Ground-state phase diagram of the 4-state Potts model on the stuffed honeycomb lattice

The infinite stuffed honeycomb lattice consists of the integer points (x, y), of type A where x − y is divisible by 3 and B elsewhere, with metric R² = x² + xy + y². Each site has one of 4 colours s, and H = Σ J δ(sᵢ, sⱼ), counting each pair once, with couplings labelled by symmetry class.

class | R² | example | pairs per site
1 | 1 | (0,0) to (1,0), A–B | 2
1′ | 1 | (1,0) to (0,1), B–B | 1
2 | 3 | (2,0) to (0,1), B–B | 2

Bound the ground-state energy per site, E₀, for all real J₁, J₁′ and J₂.

With spatial averages P = ⟨δ(sᵢ, sⱼ)⟩, the energy per site is E = 2J₁P₁ + J₁′P₁′ + 2J₂P₂. An inequality that holds in every state of a small cluster can be averaged over all the cluster's symmetry images. That makes it a linear constraint on these moments in any configuration, periodic or not. Below, a, b, c, … are the values on a cluster's sites, in order, and brackets give the classes of their pairs.

On the triangle a (−1,0), b (0,0), c (0,1) [ab, bc in class 1; ac in 2], weights 1, −1, 1 give ⟨Σ N²⟩ = 3 − 4P₁ + 2P₂ ≥ 1, or L₁ = 1 − 2P₁ + P₂ ≥ 0. Here N is the total weight of the sites of one colour, and 4 integers with a given sum have the least Σ N² when as equal as possible.
On the equilateral triangle a (0,0), b (1,0), c (0,1) [ab, ac in 1; bc in 1′], weights −1, 1, 1 give ⟨Σ N²⟩ = 3 − 4P₁ + 2P₁′ ≥ 1, or L₂ = 1 − 2P₁ + P₁′ ≥ 0.
On (1,0), (2,0), (0,1) [ab, ac in 1′; bc in 2], weights −1, 1, 1 give ⟨Σ N²⟩ = 3 − 4P₁′ + 2P₂ ≥ 1, or L₃ = 1 − 2P₁′ + P₂ ≥ 0.
On the centred triangle a (1,−1), b (−1,0), c (0,0), d (0,1) [ac, bc, cd in 1; ab, ad, bd in 2], weights 1, 1, −1, 1 give ⟨Σ N²⟩ = 4 − 6P₁ + 6P₂ ≥ 1+1, or L₄ = 1 − 3P₁ + 3P₂ ≥ 0.
On the rhombus a (0,0), b (1,0), c (−1,1), d (0,1) [ab, ac, ad in 1; bd, cd in 1′; bc in 2], weights −1, 1, 1, 1 give ⟨Σ N²⟩ = 4 − 6P₁ + 4P₁′ + 2P₂ ≥ 1+1, or L₅ = 1 − 3P₁ + 2P₁′ + P₂ ≥ 0.
On the centred triangle a (1,−1), b (1,0), c (2,0), d (0,1) [ab, bc, bd in 1′; ac, ad, cd in 2], weights 1, −1, 1, 1 give ⟨Σ N²⟩ = 4 − 6P₁′ + 6P₂ ≥ 1+1, or L₆ = 1 − 3P₁′ + 3P₂ ≥ 0.

These, with the obvious P₁ ≥ 0, P₁′ ≥ 0, P₂ ≥ 0 and 1 − P₂ ≥ 0, enclose a polytope with 12 vertices. As E is linear, its least value at a vertex bounds E₀ from below.

vertex | k with Lₖ = 0 | P₁ | P₁′ | P₂ | E
I | 1, 2, 3 | 1 | 1 | 1 | 2J₁ + J₁′ + 2J₂
II | 2 | 1/2 | 0 | 1 | J₁ + 2J₂
III | 3 | 0 | 1 | 1 | J₁′ + 2J₂
IV | – | 0 | 0 | 1 | 2J₂
V | 1, 2, 4, 5 | 2/3 | 1/3 | 1/3 | (4J₁ + J₁′ + 2J₂)/3
VI | 3, 6 | 0 | 2/3 | 1/3 | (2J₁′ + 2J₂)/3
VII | 2, 5 | 1/2 | 0 | 1/2 | J₁ + J₂
VIII | 4, 6 | 1/3 | 1/3 | 0 | (2J₁ + J₁′)/3
IX | 6 | 0 | 1/3 | 0 | J₁′/3
X | 1, 3, 4, 6 | 2/3 | 2/3 | 1/3 | (4J₁ + 2J₁′ + 2J₂)/3
XI | 4, 5 | 1/3 | 0 | 0 | 2J₁/3
XII | – | 0 | 0 | 0 | 0

Periodic structures realize these:
I: colour 1 everywhere.
II: colour 1 where x − y ≡ 1 mod 3; otherwise colour 2 (3-site cell).
III: colour 1 on type A and colour 2 on type B.
IV: colour 1 where x − y ≡ 2 mod 3; colour 2 for 1; otherwise colour 3 (3-site cell).
V: colour 1 where x − y ≡ 0, 1, 5 mod 6; otherwise colour 2 (6-site cell).
VI: colour 1 where x − y ≡ 0 mod 6; colour 2 for 3; colour 3 for 4, 5; otherwise colour 4 (6-site cell).
VII: colour 1 at (1,0); colour 2 at (0,2); colour 3 at (2,1); otherwise colour 4, with periods (3,0), (0,3) (9-site √3×√3 cell).
VIII: colour 1 at (1,0), (2,0); colour 2 at (0,0), (0,1), (0,2); otherwise colour 3, with periods (3,0), (0,3) (9-site √3×√3 cell).
IX: colour 1 at (1,0), (0,1); colour 2 at (2,0), (2,1); colour 3 at (0,2), (1,2); otherwise colour 4, with periods (3,0), (0,3) (9-site √3×√3 cell).
X: colour 1 where y ≡ 0, 1 mod 4; otherwise colour 2 (12-site cell).
XI: colour 1 at (1,0), (1,2); colour 2 at (0,0), (3,1), (1,3); colour 3 at (0,1), (1,1), (2,1); otherwise colour 4, with periods (2,2), (−2,4) (12-site 2×2 cell).
XII: colour 1 at (0,0), (2,0), (0,2); colour 2 at (0,1), (2,1), (0,3); colour 3 at (1,0), (3,0), (1,2); otherwise colour 4, with periods (2,2), (−2,4) (12-site 2×2 cell).

As all 12 are realized, the bound is always exact. A realized vertex is a ground state wherever no adjacent vertex (in brackets) is lower, for example:
VI: J₁′ + 4J₂ ≥ 0 (III), J₁′ + 2J₂ ≤ 0 (IX), J₁ ≥ 0 (X).
VII: J₂ ≥ 0 (II), J₁ + J₁′ ≥ J₂ (V), J₁ + 3J₂ ≤ 0 (XI).
VIII: J₁ ≤ 0 (IX), 2J₁ + J₁′ + 2J₂ ≥ 0 (X), J₁′ ≤ 0 (XI).
IX: J₁′ + 2J₂ ≥ 0 (VI), J₁ ≥ 0 (VIII), J₁′ ≤ 0 (XII).
X: 2J₁ + J₁′ + 4J₂ ≥ 0 (I), J₁′ ≤ 0 (V), J₁ ≤ 0 (VI), 2J₁ + J₁′ + 2J₂ ≤ 0 (VIII).
XI: 2J₁ + J₁′ + 2J₂ ≥ 0 (V), J₁ + 3J₂ ≥ 0 (VII), J₁′ ≥ 0 (VIII), J₁ ≤ 0 (XII).
XII: J₂ ≥ 0 (IV), J₁′ ≥ 0 (IX), J₁ ≥ 0 (XI).

The last table starts from the box in which each moment has its own range, and admits the Lₖ by cluster size. It counts the region's vertices and those that a structure realizes. The searches whose results were kept took under 0.01 s, with candidate clusters and inequalities already listed.

inequalities | vertices | realized | relative volume
none | 8 | 4 | 2.12
up to 3 sites | 8 | 5 | 1.06
up to 4 sites | 12 | 12 | 1.00